A sum of squares for the Hubbard model on a single bond

The operator cᵢσ removes an electron of spin σ, with nᵢσ = c†ᵢσcᵢσ and nᵢ = nᵢ↑ + nᵢ↓. Summing over both spins, over all sites and over the bond 1–2, H = −Σ t(c†ᵢσcⱼσ + h.c.) + Σ U nᵢ↑nᵢ↓. There are N particles. Enclose the lowest eigenvalue E₀ for
  t = 3; U = 8; N = 2

Bounds are rounded outwards (lower ones down, upper ones up). Unless stated otherwise, percentages come from the rounded numbers as printed.

The aim is to write the energy as a constant plus squares A†A, whose means cannot be negative. H is unchanged by complex conjugation, ↑ ↔ ↓ and the site permutation (1 2). Average the ground state over the group that these generate, and write ≃ between operators that then have equal means. Then H ≃ −12c†₁↑c₂↑ + 16n₁↑n₁↓. Take
  A₁ = 5n₁↓ − 3n₂↑ − 4n₂↓ − 4c†₁↓c₂↓ + 7c†₂↓c₁↓ − 7n₂↑n₂↓
    A₁†A₁ = 74n₁↓ + 9n₂↑ + 32n₂↓ − 30n₁↓n₂↑ − 105n₁↓n₂↓ + 171n₂↑n₂↓ − 70n₁↓n₂↑n₂↓ − (48c†₁↓c₂↓ + 58n₂↑c†₁↓c₂↓ + h.c.) ≃ 115n₁↑ − 96c†₁↑c₂↑ + 171n₁↑n₁↓ − 105n₁↑n₂↑ − 30n₁↑n₂↓ − 116n₁↑c†₁↓c₂↓ − 70n₁↑n₁↓n₂↑
  A₂ = 2c†₁↑c†₁↓ + c†₁↑c†₂↓ (a Q condition, as squares of pairs c†c† are called)
    A₂†A₂ = 5 − 5n₁↑ − 4n₁↓ − n₂↓ + 4n₁↑n₁↓ + n₁↑n₂↓ − (2c†₁↓c₂↓ − 2n₁↑c†₁↓c₂↓ + h.c.) ≃ 5 − 10n₁↑ − 4c†₁↑c₂↑ + 4n₁↑n₁↓ + n₁↑n₂↓ + 4n₁↑c†₁↓c₂↓
  (Σn − 2) ≃ −2 + 4n₁↑, whose mean is 0
Let W = A₁†A₁ + 29A₂†A₂ + 44(Σn − 2), and compare it with the energy term by term:
operator | coefficient in W | in 18H
c†₁↑c₂↑ | −96 + 29·(−4) = −212 | −216
n₁↑n₁↓ | 171 + 29·4 = 287 | 288
n₁↑ | 115 + 29·(−10) + 44·4 = 1 | 0
n₁↑n₂↓ | −30 + 29 = −1 | 0
n₁↑n₂↑ | −105 | 0
n₁↑n₁↓n₂↑ | −70 | 0
n₁↑c†₁↓c₂↓ | −116 + 29·4 = 0 | 0
1 | 29·5 + 44·(−2) = 57 | 0
So 18H ≃ W − 57 − n₁↑ − 4c†₁↑c₂↑ + n₁↑n₁↓ + 105n₁↑n₂↑ + n₁↑n₂↓ + 70n₁↑n₁↓n₂↑. As ⟨W⟩ ≥ 0 and products of n's have means in [0, 1] and the other terms in [−½, ½], E₀ ≥ (−57 − 1 − 2)/18 = −10/3 ≥ −3.3334.

For an upper bound, take the state (unnormalized; a ket lists its sites' occupations 0, ↑, ↓ or 2, and its own creation operators stand in the order of those sites, ↑ before ↓):
  |20⟩ + 2|↑↓⟩ − 2|↓↑⟩ + |02⟩ on sites 1 and 2, with ⟨c†₁↑c₂↑⟩ = ⟨c†₁↓c₂↓⟩ = 2/5, ⟨n₁↑n₁↓⟩ = ⟨n₂↑n₂↓⟩ = 1/10
This gives −12·(2/5) = −24/5 from the hopping and 16·(1/10) = 8/5 from the interaction. So ⟨H⟩ = −16/5 = −3.2.

Hence −3.3334 ≤ E₀ ≤ −3.2, a gap of 2.8% of the energy that the trial state gains by hopping (4.8). Numerically (uncertified) E₀ ≈ −3.2111, so the lower bound has 92% of the slack. Of the unrounded lower bound's slack in the ground state, in shares rounded to add up, the squares in turn hold 37%, 2%, and the leftover terms 61%.